A ground-state bootstrap for a spin-½ chain with XIX, YZY and Z terms

Each site n ∈ ℤ has a spin ½, with Pauli matrices Xₙ, Yₙ, Zₙ, and

H = Σₙ [−XₙXₙ₊₂ + YₙZₙ₊₁Yₙ₊₂ − Zₙ].

Without a trial state, bound ⟨Zₙ⟩ and the energy per site, e, in every translation-invariant ground state.

Bounds are rounded outwards (lower ones down, upper ones up). Widths and percentages come from the printed bounds.

A ground state is stationary and no local operator A can lower its energy, so ⟨[H, A]⟩ = 0 and ⟨A†[H, A]⟩ ≥ 0. Here

[H, Xₙ] = 2i(−Yₙ − Yₙ₋₂Zₙ₋₁Zₙ + Yₙ₋₁YₙYₙ₊₁ − ZₙZₙ₊₁Yₙ₊₂),
[H, Yₙ] = 2i(Xₙ − Xₙ₋₂Zₙ − ZₙXₙ₊₂ − Yₙ₋₁XₙYₙ₊₁),
[H, Zₙ] = 2i(Xₙ₋₂Yₙ + YₙXₙ₊₂ + Yₙ₋₂Zₙ₋₁Xₙ + XₙZₙ₊₁Yₙ₊₂).

A semidefinite program over locally translation-invariant density matrices on four spins gives only ⟨Zₙ⟩ ≥ −1. Each line adds one equation, or the real part of one inequality, rescaled and with its strings translated to the origin. It was picked for its gain and brevity, from up to 12 violated ones tried at that step. Its value at the previous optimum and the program's new bound follow. Any last steps that gained almost nothing are left out.
- A = 2X₁X₂ + iX₁Y₂ + iY₁X₂: ⟨4Z₁ − 2Z₁Z₂ + X₁X₃ − 3Y₁Z₂Y₃ + Y₁Z₂Y₃Z₄ + Z₁Y₂Z₃Y₄⟩ ≥ 2 (was −6.00), and now ⟨Zₙ⟩ ≥ −0.405.

Starting afresh from e ≤ 1.693:
- A = Z₁X₂ + iZ₁Y₂: ⟨Z₁ + 3X₁X₃ − X₁Z₂X₃ − 2Y₁Z₂Y₃ − X₁X₃Z₄ + Y₁Z₂Y₃Z₄⟩ ≥ 1 (was −4.97), and now e ≤ 0.666.
- A = 2X₁X₂ + iY₁X₂: ⟨5Z₁ − 2Z₁Z₂ + X₁X₃ − 5Y₁Z₂Y₃ + 2Z₁Y₂Z₃Y₄⟩ ≥ 2 (was −5.79), and now e ≤ 0.155.
- A = Z₁ + Z₂ + Z₁Z₂: ⟨4X₁X₃ − 2Y₁Y₃ + 2X₁Z₂X₃ − 4Y₁Z₂Y₃ + Z₁X₂X₄ + X₁X₃Z₄ − Y₁Z₂Y₃Z₄ − Z₁Y₂Z₃Y₄⟩ ≥ 0 (was −4.23), and now e ≤ −0.024.
No short condition was found that clearly improves ⟨Zₙ⟩ ≤ 1.

The state may be averaged over complex conjugation and over the Pauli strings that commute with H, which settles many equations. With the remaining ones that fit the window (for single strings A within it), and the inequalities of all A on k adjacent spins, the bounds are as follows. Widths are those of e, relative to the estimate |e| ≈ 1.5936 from the trial state below.

spins | k | equations | ⟨Zₙ⟩ | e | width / |e| | time
3 | 1 | 0 | −0.646 to 1 | −2.155 to 0.037 | 138% | 0.08 s
4 | 2 | 0 | −0.386 to 1 | −2.001 to −0.406 | 100% | 0.1 s
5 | 3 | 4 | −0.004 to 0.791 | −1.638 to −0.924 | 45% | 0.3 s
6 | 4 | 20 | 0.294 to 0.778 | −1.6267 to −1.261 | 23% | 5 s

A matrix-product state of bond dimension 32 has ⟨Zₙ⟩ = 0.7377 and proves e ≤ −1.5936. On six spins:

conditions | ⟨Zₙ⟩
equations only | −1 to 0.778
equations, k = 1 | −0.464 to 0.778
equations, k = 2 | −0.137 to 0.778
equations, k = 3 | 0.105 to 0.778
equations, k = 4 | 0.294 to 0.778
e ≤ −1.5936 only | 0.561 to 0.817
equations, k = 4, e ≤ −1.5936 | 0.637 to 0.745

The interval from commutators, of width 0.484, is 1.9 times wider than the one from the trial energy, of width 0.256. On six spins positivity alone gives e ≥ −1.6277, and commutators raise that to −1.6267, closing about 3% of its gap to −1.5936. Without a trial state, the best bounds are 0.294 ≤ ⟨Zₙ⟩ ≤ 0.778 and −1.6267 ≤ e ≤ −1.261. They come from the first table's row for six spins. The programs' certificates are not printed.